Two unequal rooms joined by two doors

The hard box 0 < x < 11, 0 < y < 9 has a thin hard wall at x = 7, open for 0 < y < 5 and 6 < y < 8. Bound the lowest levels of the continuum −∇².

Bounds, including those on the lowest level's shift, are rounded outwards (lower ones down, upper ones up). Gaps, percentages and the shift come from the printed numbers.

Without the wall, the first levels are 202π²/9801 = 0.2034 and 445π²/9801 = 0.4481. With the doors shut, the first is 130π²/3969 = 0.323267. At energy E, the mode sin qy with q = mπ/9 has κ = √(q² − E), and with unit value at the wall and zero at both ends, its slope drops there by D = κ(coth 7κ + coth 4κ).

Weinstein's method lowers the levels by relaxing ψ = 0 on the wall to the single condition ∫gψ dy = 0. Take g = 12 on (5, 5.25), 5 on (5.25, 5.75), 8 on (5.75, 6), 4 on (8, 8.25) and 1 on (8.25, 9), so that G = ∫g sin qy dy = [12 cos(5q) − 7 cos(21q/4) + 3 cos(23q/4) − 8 cos(6q) + 4 cos(8q) − 3 cos(33q/4) − cos(9q)]/q. At E = 0.27:

m | κ | D | G | G²/D ≤
1 | 0.3849065i | −0.79045 | 7.4459 | −70.13
2 | 0.46625 | 0.9568 | −5.266 | 28.99
3 | 0.9092 | 1.820 | −2.799 | 4.31
4 | 1.296 | 2.592 | 5.276 | 10.74
5 | 1.666 | 3.332 | 0.907 | 0.25
6 | 2.029 | 4.058 | −6.876 | 11.66
7 | 2.3876 | 4.775 | 4.937 | 5.11
8 | 2.744 | 5.488 | 1.255 | 0.29
9 | 3.0983 | 6.197 | −3.199 | 1.66
10 | 3.452 | 6.904 | −0.319 | 0.02

The later terms add at most 6.05, for a total of at most −1.05. A negative total means that the constraint removes the one level below E, so λ₁ ≥ 0.27. From above, let ψ solve −∇²ψ = Eψ in each room. Across the doors it is piecewise linear, with 0 at the ends and 6 at 2.5, 4 at 4.5, 2 at 6.5, 2 at 7 and 1 at 7.5. Its transform is F = [17/5 sin(5q/2) + 7 sin(9q/2) − 8 sin(5q) − 4 sin(6q) + 4 sin(13q/2) + 2 sin(7q) − 2 sin(8q)]/q². At E = 0.276:

m | κ | D | F | F²D ≤
1 | 0.39262i | −0.9463 | 15.821 | −236.8
2 | 0.4598 | 0.9449 | 10.1056 | 96.5
3 | 0.9059 | 1.813 | 3.309 | 19.9
4 | 1.2937 | 2.587 | −3.650 | 34.5
5 | 1.6644 | 3.329 | −1.407 | 6.6
6 | 2.0274 | 4.055 | 2.4876 | 25.1
7 | 2.3863 | 4.773 | −2.055 | 20.2
8 | 2.7427 | 5.485 | −0.363 | 0.8
9 | 3.0974 | 6.195 | 1.459 | 13.2
10 | 3.451 | 6.902 | 0.169 | 0.2

The later terms add at most 19.5, for a total of at most −0.3. This has the sign of ∫|∇ψ|² − Eψ², so λ₁ ≤ 0.276. With several functions of each kind the sums become matrices, whose negative eigenvalues count the levels. The first row below starts afresh, with a constant g on each piece of wall and a single hat function in each door, and later rows subdivide these, most finely near the wall's tips.

functions g, ψ | λ₁ | λ₂ | λ₃ | λ₄ | λ₁'s gap/shift | time
2, 2 | 0.268 to 0.287 | 0.495 to 0.523 | 0.649 to 0.677 | 0.8455 to 0.8527 | 37% | 0.2 s
7, 8 | 0.2705 to 0.2745 | 0.4994 to 0.5063 | 0.6561 to 0.6628 | 0.8485 to 0.8514 | 7.8% | 0.2 s
14, 16 | 0.27148 to 0.27230 | 0.5004 to 0.5017 | 0.6580 to 0.6596 | 0.8489 to 0.8495 | 1.6% | 0.2 s
31, 34 | 0.271779 to 0.271864 | 0.5007 to 0.5009 | 0.6586 to 0.6588 | 0.8490 to 0.8491 | 0.17% | 0.3 s

The shift of λ₁ from the shut room is 0.05140 to 0.05149, and the table divides by the first. That is 43% of what removing the wall would give, with 78% of it open.